XY triangular-lattice fragment of four spins with a mode that reaches three spins

With Pauli matrices X, Y, Z, and no cut-off on the quanta, whose energy is the unit,
H = h + a†a + gV(a + a†), g = 0.4,
h = 0.5(Z₁ + Z₂ + Z₃ + Z₄) − 0.5(X₁X₂ + Y₁Y₂ + X₁X₃ + Y₁Y₃ + X₂X₃ + Y₂Y₃ + X₂X₄ + Y₂Y₄ + X₃X₄ + Y₃Y₄),
V = Z₂ + Z₃ + Z₄.
Enclose the lowest energy E.

Bounds, which may include a small safety margin, are rounded outwards (lower ones down, upper ones up). Gaps come from the printed numbers.

h has the lowest level −3.5616. With |A|² = A†A, dropping |a + gV|² leaves h − 0.16V² ≥ −4.073, where
V² = 3 + 2(Z₂Z₃ + Z₂Z₄ + Z₃Z₄).
The bound ignores the commutators
C = [h, V] = i(X₁Y₂ − Y₁X₂ + X₁Y₃ − Y₁X₃),
D = [V, C] = 2(X₁X₂ + Y₁Y₂ + X₁X₃ + Y₁Y₃),
C†C = 4 − 2(Z₁Z₂ + Z₁Z₃ − X₂X₃ − Y₂Y₃).

Eigenstates have ⟨[H, Va]⟩ = ⟨(C − V)a − gV²⟩ = 0. Adding cg times this and its adjoint turns the square into |a + g(1 − c)V − gcC|², and leaves h − g²[(1 + c²)V² − c(1 − c)D + c²C†C]. Its lowest level, a lower bound on E for any c, is at least −4.040 at c = 0.05, −4.019 at 0.1, −4.012 at 0.15, −4.017 at 0.2 and −4.035 at 0.25 (near the best of eleven values tried, 6 ms in all). For c = 0.15 the operator is
h − 0.1636V² + 0.0204D − 0.0036C†C = −0.5052 + 0.5(Z₁ + Z₂ + Z₃ + Z₄) − 0.4592(X₁X₂ + Y₁Y₂ + X₁X₃ + Y₁Y₃) + 0.0072(Z₁Z₂ + Z₁Z₃) − 0.5072(X₂X₃ + Y₂Y₃) − 0.3272(Z₂Z₃ + Z₂Z₄ + Z₃Z₄) − 0.5(X₂X₄ + Y₂Y₄ + X₃X₄ + Y₃Y₄).

The adiabatic bound works with the coordinate q = (a + a†)/2 instead. The zero-point energy of an oscillator of frequency κ gives a†a ≥ (1 − κ²)q² − (1 − κ)/2, and what is left can be minimized at each q. The lowest level of h + 0.8qV is concave in q, so it lies above its chords, and its slope is at most 2.4 in size. At q = −1.4, −1.2, …, 1.4 it is at least −3.776, −3.679, −3.592, −3.517, −3.455, −3.41, −3.382, −3.562, −3.788, −4.027, −4.281, −4.553, −4.844, −5.155, −5.488. With κ = 0.35 the worst piece is −3.389 − 1.455q + 0.8775q² − 0.325, at q ≈ 0.829, so E ≥ −4.318. A finer and wider grid gives −4.316 at κ = 0.35, and a coherent state at q = 0.65 gives E ≤ −3.924.

Ritz gives −3.837 with 1 quantum, −3.927 with 2, −3.9647 with 4 and −3.9671830 with 8. From below, E ≥ x if every 16×16 pivot Fₙ = h + n − x − (n + 1)g²VFₙ₊₁⁻¹V is positive, where a completed square shows Fₙ ≥ n/2 for large n. With that and Ritz at 18 quanta, E is in [−3.9671847, −3.9671846] (30 ms). Relative to the shift from h's level (≈ 0.406) the gaps are 26% (square), 11% (commutator) and 86% (adiabatic).

uncertified means | h | V² | D | C†C
lowest level at c = 0 | −3.43 | 4.02 | 4.93 | 7.05
at c = 0.15 | −3.44 | 3.98 | 4.90 | 7.01
Ritz state, with ⟨a†a⟩ ≈ 0.48 | −3.42 | 3.85 | 4.73 | 6.98

As g varies, with the lower bounds on the left:
g | square | commutator (c) | adiabatic (κ) | E | coherent state
0.1 | −3.588 | −3.585 (0.15) | −3.708 (0.85) | [−3.583, −3.582] | −3.580
0.2 | −3.668 | −3.656 (0.15) | −3.872 (0.7) | [−3.648, −3.647] | −3.640
0.3 | −3.819 | −3.788 (0.15) | −4.067 (0.55) | [−3.767, −3.766] | −3.747
0.4 | −4.073 | −4.012 (0.15) | −4.316 (0.35) | [−3.968, −3.967] | −3.924
0.6 | −5.240 | −5.240 (0) | −5.723 (0.1) | [−5.240, −5.239] | −5.239
0.8 | −7.760 | −7.760 (0) | −8.250 (0.05) | [−7.760, −7.759] | −7.759